Quantum Max Cut on a graph with 7 vertices and 16 edges

On 7 qubits, hᵢⱼ = (1 − SWAPᵢⱼ)/2 projects on a singlet. Bound the top eigenvalue λ of Σ hᵢⱼ over the 16 edges 1–2, 1–6, 1–7, 2–3, 2–4, 2–6, 3–4, 3–5, 3–6, 3–7, 4–5, 4–6, 4–7, 5–6, 5–7, 6–7.

Bounds are rounded outwards (lower ones down, upper ones up). Percentages come from the printed bounds, and the share of λ that the matching achieves is rounded down.

Any state's score bounds λ from below. A maximum cut, {1,3,4,6} | {2,5,7}, misses 1–6, 3–4, 3–6, 4–6, 5–7, and scores 11/2 as a product state. Singlets on the matching 1–7, 2–4, 3–5 leave 1/4 on the other edges, and score 3 + 13/4 = 6.25.

From above, a star of d edges has Σh ≤ (d+1)/2, so the positive parts of 2⟨h⟩ − 1 form a fractional matching. Its dual, yᵢ + yⱼ ≥ 1 with y = 1/2 on every vertex, gives λ ≤ (16 + 3.5)/2 = 9.75.

Squares of Hermitian operators are nonnegative, and expand by h² = h and {hᵢⱼ, hᵢₖ} = (hᵢⱼ + hᵢₖ − hⱼₖ)/2. Images are under (3 4).
  (10 − 4h₁₂ − 7h₁₆ − 5h₁₇)² = 100 − 40h₁₂ − 59.5h₁₆ − 47.5h₁₇ − 14h₂₆ − 10h₂₇ − 17.5h₆₇, weight 9
  (9 − 4(h₁₂ + h₂₃ + h₂₄ + h₂₆))² = 81 − 32(h₁₂ + h₂₃ + h₂₄ + h₂₆) − 8(h₁₃ + h₁₄ + h₁₆ + h₃₄ + h₃₆ + h₄₆), weight 16
  (7 − 3(h₂₃ + h₃₆ + h₃₇) − 4(h₃₄ + h₃₅))² = 49 − 12(h₂₃ + h₃₆ + h₃₇) − 14(h₃₄ + h₃₅) − 6(h₂₄ + h₂₅ + h₄₆ + h₄₇ + h₅₆ + h₅₇) − 4.5(h₂₆ + h₂₇ + h₆₇) − 8h₄₅, weight 20, 2 images
  (2 − (h₃₅ + h₄₅ + h₅₆ + h₅₇))² = 4 − 1.5(h₃₅ + h₄₅ + h₅₆ + h₅₇) − 0.5(h₃₄ + h₃₆ + h₃₇ + h₄₆ + h₄₇ + h₆₇), weight 124
  (5 − 2(h₁₆ + h₂₆ + h₃₆ + h₄₆ + h₅₆ + h₆₇))² ≤ 25 − 6(h₁₆ + h₂₆ + h₃₆ + h₄₆ + h₅₆ + h₆₇) − 2(h₁₂ + h₁₇ + h₂₃ + h₂₄ + h₃₄ + h₃₅ + h₃₇ + h₄₅ + h₄₇ + h₅₇) (non-edges dropped), weight 19
  (7 − 3(h₁₇ + h₃₇ + h₄₇ + h₅₇ + h₆₇))² = 49 − 15(h₁₇ + h₃₇ + h₄₇ + h₅₇ + h₆₇) − 4.5(h₁₃ + h₁₄ + h₁₅ + h₁₆ + h₃₄ + h₃₅ + h₃₆ + h₄₅ + h₄₆ + h₅₆), weight 30
  (3 − 2(h₃₅ + h₃₆ + h₅₆))² = 9 − 6(h₃₅ + h₃₆ + h₅₆), weight 19, 2 images
The weighted sum is ≥ 0, with constant 9×100 + 16×81 + 2×20×49 + 124×4 + 19×25 + 30×49 + 2×19×9 = 6939. Dropping non-edges, each coefficient of −h should reach 913:
  1–2: 9×40 + 16×32 + 19×2 = 910, short by 3
  1–6: 9×59.5 + 16×8 + 19×6 + 30×4.5 = 912.5, short by 0.5
  1–7: 9×47.5 + 19×2 + 30×15 = 915.5
  2–3, 2–4: 16×32 + 20×12 + 20×6 + 19×2 = 910, short by 3 each
  2–6: 9×14 + 16×32 + 2×20×4.5 + 19×6 = 932
  3–4: 16×8 + 2×20×14 + 124×0.5 + 19×2 + 30×4.5 = 923
  3–5, 4–5: 20×14 + 20×8 + 124×1.5 + 19×2 + 30×4.5 + 19×6 = 913
  3–6, 4–6: 16×8 + 20×12 + 20×6 + 124×0.5 + 2×19×6 + 30×4.5 = 913
  3–7, 4–7: 20×12 + 20×6 + 124×0.5 + 19×2 + 30×15 = 910, short by 3 each
  5–6: 2×20×6 + 124×1.5 + 3×19×6 + 30×4.5 = 903, short by 10
  5–7: 2×20×6 + 124×1.5 + 19×2 + 30×15 = 914
  6–7: 9×17.5 + 2×20×4.5 + 124×0.5 + 19×6 + 30×15 = 963.5
Since h ≤ 1, λ ≤ (6939 + 25.5)/913 < 7.6282.

Diagonalization certifies 7.15792 ≤ λ ≤ 7.15793. Measured from the lower end, the stars are 36% off and these squares 6.6%. At level k of a hierarchy, a semidefinite program finds the best sum of squares of degree-k polynomials in Paulis or swaps:
  Pauli level 1 (16 moments): λ ≤ 9.0635, 27% off
  swap level 1 (81 moments): λ ≤ 7.3166, 2.2% off
  Pauli level 2 (81 moments): λ ≤ 7.2832, 1.8% off
  swap level 2 (141 moments, 0.6 s): λ ≤ 7.15793, <0.001% off

Uncertified ⟨h⟩ at swap level 1 (in brackets, the top eigenstate), for one edge of each symmetry class: 0.59 (0.52) on 1–2, 0.57 (0.57) on 1–6, 0.67 (0.63) on 1–7, 0.64 (0.66) on 2–3, 0.23 (0.25) on 2–6, 0.13 (0.00) on 3–4, 0.46 (0.29) on 3–5, 0.39 (0.43) on 3–6, 0.59 (0.67) on 3–7, 0.58 (0.70) on 5–6, 0.27 (0.24) on 5–7, 0.14 (0.13) on 6–7. The relaxation puts 7.793 on the 21 pairs within {1…7}, where a total spin ≥ 1/2 allows (7 − 1)(7 + 3)/8 = 7.5. That constraint alone gives 7.1632, closing 97% of the gap.

Total spin 7/2 scores 0. For each lower total spin S, the top eigenvalue, and its bound from swap level 1 with ⟨hS²⟩ = S(S+1)⟨h⟩ imposed:
  S = 5/2, irrep [6,1], dimension 7 − 1 = 6: 3.5; bound 3.501
  S = 3/2, irrep [5,2], dimension 21 − 7 = 14: x/2 ≈ 5.838, where x³ − 30x² + 296x − 958 = 0; bound 5.838
  S = 1/2, irrep [4,3], dimension 35 − 21 = 14: 7.158; bound 7.160
Only S = 1/2 has a bound reaching λ.

By the printed squares alone, the matching achieves 6.25/7.6282 ≥ 81.9% of λ.